The first electron miniband of a CdTe/CdMgTe superlattice with three layers in 9.7 nm

At zero in-plane momentum, an electron's envelope u(z) has H = −(d/dz) p (d/dz) + V, with p = (38.1/m) meV nm² for a relative mass m. These model layers repeat without end:

layer | material | d (nm) | V (meV) | m
1 | Cd0.7Mg0.3Te | 1.2 | 360 | 0.12
2 | CdTe | 6 | 0 | 0.1
3 | Cd0.9Mg0.1Te | 2.5 | 120 | 0.11

Enclose miniband 1 for all Bloch vectors, in meV.

All bounds are rounded outwards (lower ones down, upper ones up). Widths, gaps and percentages come from the printed bounds.

A free (Neumann) cut lets u jump, so it can only lower the levels. A hard (Dirichlet) one forces u = 0, and can only raise them. Neither leaves any dependence on the Bloch vector. Cutting all three interfaces leaves boxes with levels V + p(jπ/d)², from j = 0 if free and j = 1 if hard. Here p ≈ 317.5, 381.0, 346.4 and pπ²/d² ≈ 2176, 104.5, 547.0. Rounded outwards, the free levels start 0, 104 and the hard ones 105, 418.

Each level is certified by a count. A layer's solution with end values u and w gives ⟨H − E⟩ = a(u² + w²) − 2buw, where q = √(|E − V|/p), a = pq cot qd and b = pq/sin qd (hyperbolic if E < V). Adding these forms gives an exact Schur complement, a cyclic matrix in which neighbouring interfaces couple by −b (the last by +b if u is antiperiodic). So the levels below E number Σ ⌊qd/π⌋, over layers with E > V, plus that matrix's negative pivots (Wittrick–Williams).

By Floquet theory the bottom of miniband 1 is the first periodic level. At E = 41.2, with p and q unrounded in the later columns:

layer | E − V | q | qd | a | b
1 | −318.8 | 1.0020 | 1.202 | 381.29 | 210.15
2 | 41.2 | 0.3288 | 1.973 | −53.30 | 136.16
3 | −78.8 | 0.4770 | 1.192 | 198.73 | 110.45

From the interface before layer 1, the diagonal is 580.02, 327.99, 145.43 and the corner entry −110.45. These rounded entries have pivots 580, 252, 1.2, of the same signs as the exact ones, so the count is 0 + 0 = 0 and the bottom is above 41.2.

The top of miniband 1 is the first antiperiodic level. At E = 49.9:

layer | E − V | q | qd | a | b
1 | −310.1 | 0.9883 | 1.186 | 378.36 | 211.42
2 | 49.9 | 0.3619 | 2.171 | −94.45 | 167.13
3 | −70.1 | 0.4499 | 1.125 | 192.56 | 113.14

From the interface before layer 1, the diagonal is 570.92, 283.91, 98.11 and the corner entry 113.14. These rounded entries have pivots 571, 206, −0.58, of the same signs as the exact ones, so the count is 0 + 1 = 1 and the top is below 49.9.

Bisecting on the same count gives the levels for each choice of cut:

cut at | bottom ≥ | top ≤ | excess over the last row's width | time
every interface | 0 | 105 | 1125% | –
middle of layer 1 only | 38.4 | 52.4 | 63% | 25 ms on average
middle of layer 2 only | 38.2 | 137.2 | 1055% | –
middle of layer 3 only | 36.4 | 54.4 | 110% | –
no cut | 41.29 | 49.86 | – | 28 ms

The free cut in layer 1 loses about 2.9 at the bottom. Adding γu² just after it and subtracting γu² just before it changes nothing in the uncut crystal, but makes the bound 40.53 at γ = 66, 41.29 at γ = 130 and 19.45 at γ = 270 meV nm. These γ are chosen from the uncut crystal's edge state, as about half, once and twice its p(du/dz)/u ≈ 133 there.

With no cut, the bottom is also at most 41.30 and the top at least 49.85, so the width lies in [8.55, 8.57]. Miniband 2 starts in [146.28, 146.29], so the gap above lies in [96.42, 96.44].